Spectral gap of a quantum graph with 14 vertices and 20 wires

The wires are AE, AJ, BD, CK, GH, HK, IJ, KL of length 1; AB, BC, CE, CF, DG, DM, EN, FG, FI, GL, HJ, IL of length 2. The Hamiltonian is −d²/dx², with ψ continuous and outgoing slopes that add up to zero at each vertex, so λ₁ = 0. Bound the gap λ₂. How far does it rise when two vertices are merged?

Bounds are rounded outwards (lower ones down, upper ones up). Percentages and ratios come from the printed bounds.

Cutting DM or EN disconnects the graph, so rearrangement compares it only with an interval of the same length 32 (Nicaise): λ₂ ≥ π²/1024 ≥ 0.00963.

From above, take ψ linear on each wire, with A = 4, B = −2, C = 1, D = −6, E = 7, F = 0, G = −3, H = −1, I = 1, J = 2, K = 0, L = −1, M = −11, N = 12.

wire | ℓ | ∫ψ′² | ∫ψ | ∫ψ²
AB | 2 | 18 | 2 | 8
AE | 1 | 9 | 11/2 | 31
AJ | 1 | 4 | 3 | 28/3
BC | 2 | 9/2 | −1 | 2
BD | 1 | 16 | −4 | 52/3
CE | 2 | 18 | 8 | 38
CF | 2 | 1/2 | 1 | 2/3
CK | 1 | 1 | 1/2 | 1/3
DG | 2 | 9/2 | −9 | 42
DM | 2 | 25/2 | −17 | 446/3
EN | 2 | 25/2 | 19 | 554/3
FG | 2 | 9/2 | −3 | 6
FI | 2 | 1/2 | 1 | 2/3
GH | 1 | 4 | −2 | 13/3
GL | 2 | 2 | −4 | 26/3
HJ | 2 | 9/2 | 1 | 2
HK | 1 | 1 | −1/2 | 1/3
IJ | 1 | 1 | 3/2 | 7/3
IL | 2 | 2 | 0 | 2/3
KL | 1 | 1 | −1/2 | 1/3
all | 32 | 121 | 3/2 | 1522/3

With its mean removed, λ₂ ≤ 121/(1522/3 − (3/2)²/32) = 46464/194789 ≤ 0.2386.

On all such functions, ∫ψ′² − 0.21∫ψ² has the diagonal (2.22, 1.65, 2.01, 1.65, 1.65, 1.08, 2.01, 2.22, 1.65, 2.22, 2.79, 1.65, 0.36, 0.36) and the off-diagonals −1.035 for ℓ = 1 and −0.57 for ℓ = 2. Of its pivots 2.22, 1.50, 1.79, 0.852, 0.742, 0.789, 0.885, 1.01, 0.545, −11.4, 3.30, 1.92, 0.079, 0.066, one is negative, so these functions' gap exceeds 0.21. The rest of a general ψ vanishes at the vertices, adds its energy without a cross term, and costs at least π²/4. By Cauchy–Schwarz, 1/λ₂ ≤ 1/0.21 + 4/π², so λ₂ ≥ 0.1935. Dividing the wires into equal elements, the same two arguments give:

length | nodes | lower | upper | width/upper | time
1 | 26 | 0.2193 | 0.2244 | 2.3% | 1 ms
1/2 | 58 | 0.2200 | 0.2214 | 0.63% | 3 ms
1/4 | 122 | 0.22024 | 0.22056 | 0.15% | 8 ms
1/8 | 250 | 0.220290 | 0.220367 | 0.035% | 40 ms

On a wire of length ℓ, a solution of energy k² is fixed by its end values, which allows an exact count. The number of levels below k² is Σ⌊kℓ/π⌋ plus the number of negative Gaussian pivots of the vertex matrix with diagonal Σ cot kℓ and off-diagonals −1/sin kℓ.

Here every kℓ is below π, so only the pivots count.

k | pivots, A to N | count
0.46936 | 4.68, 3.11, 3.67, 1.65, 1.33, 1.42, 0.861, −1.00, 14.8, 15.0, 6.27, 3.55, 0.051, 4.1×10⁻⁵ | 1
0.46937 | 4.68, 3.11, 3.67, 1.65, 1.33, 1.42, 0.860, −1.01, 14.8, 15.0, 6.27, 3.55, 0.051, −3.8×10⁻⁵ | 2

The count alone gives 0.2202988 ≤ λ₂ ≤ 0.2203082, and its lower bound is 23 times the first one.

Merging is one constraint, so the new gap lies between λ₂ and λ₃. The same count gives λ₃ ≤ 0.2325, and is repeated for seven of the 91 pairs, starting where the trial ψ differs most.

merged | trial ψ at its vertices | new λ₂ ≥ | new λ₂ ≤ | change of midpoint
M with N | −11, 12 | 0.23229 | 0.23230 | +5.4%
K with N | 0, 12 | 0.22719 | 0.22720 | +3.1%
D with J | −6, 2 | 0.22661 | 0.22662 | +2.9%
E with I | 7, 1 | 0.22444 | 0.22445 | +1.9%
C with G | 1, −3 | 0.22797 | 0.22798 | +3.5%
B with F | −2, 0 | 0.22076 | 0.22077 | +0.21%
C with F | 1, 0 | 0.22155 | 0.22156 | +0.57%

Among these, the largest rise is 5.4%, for M with N.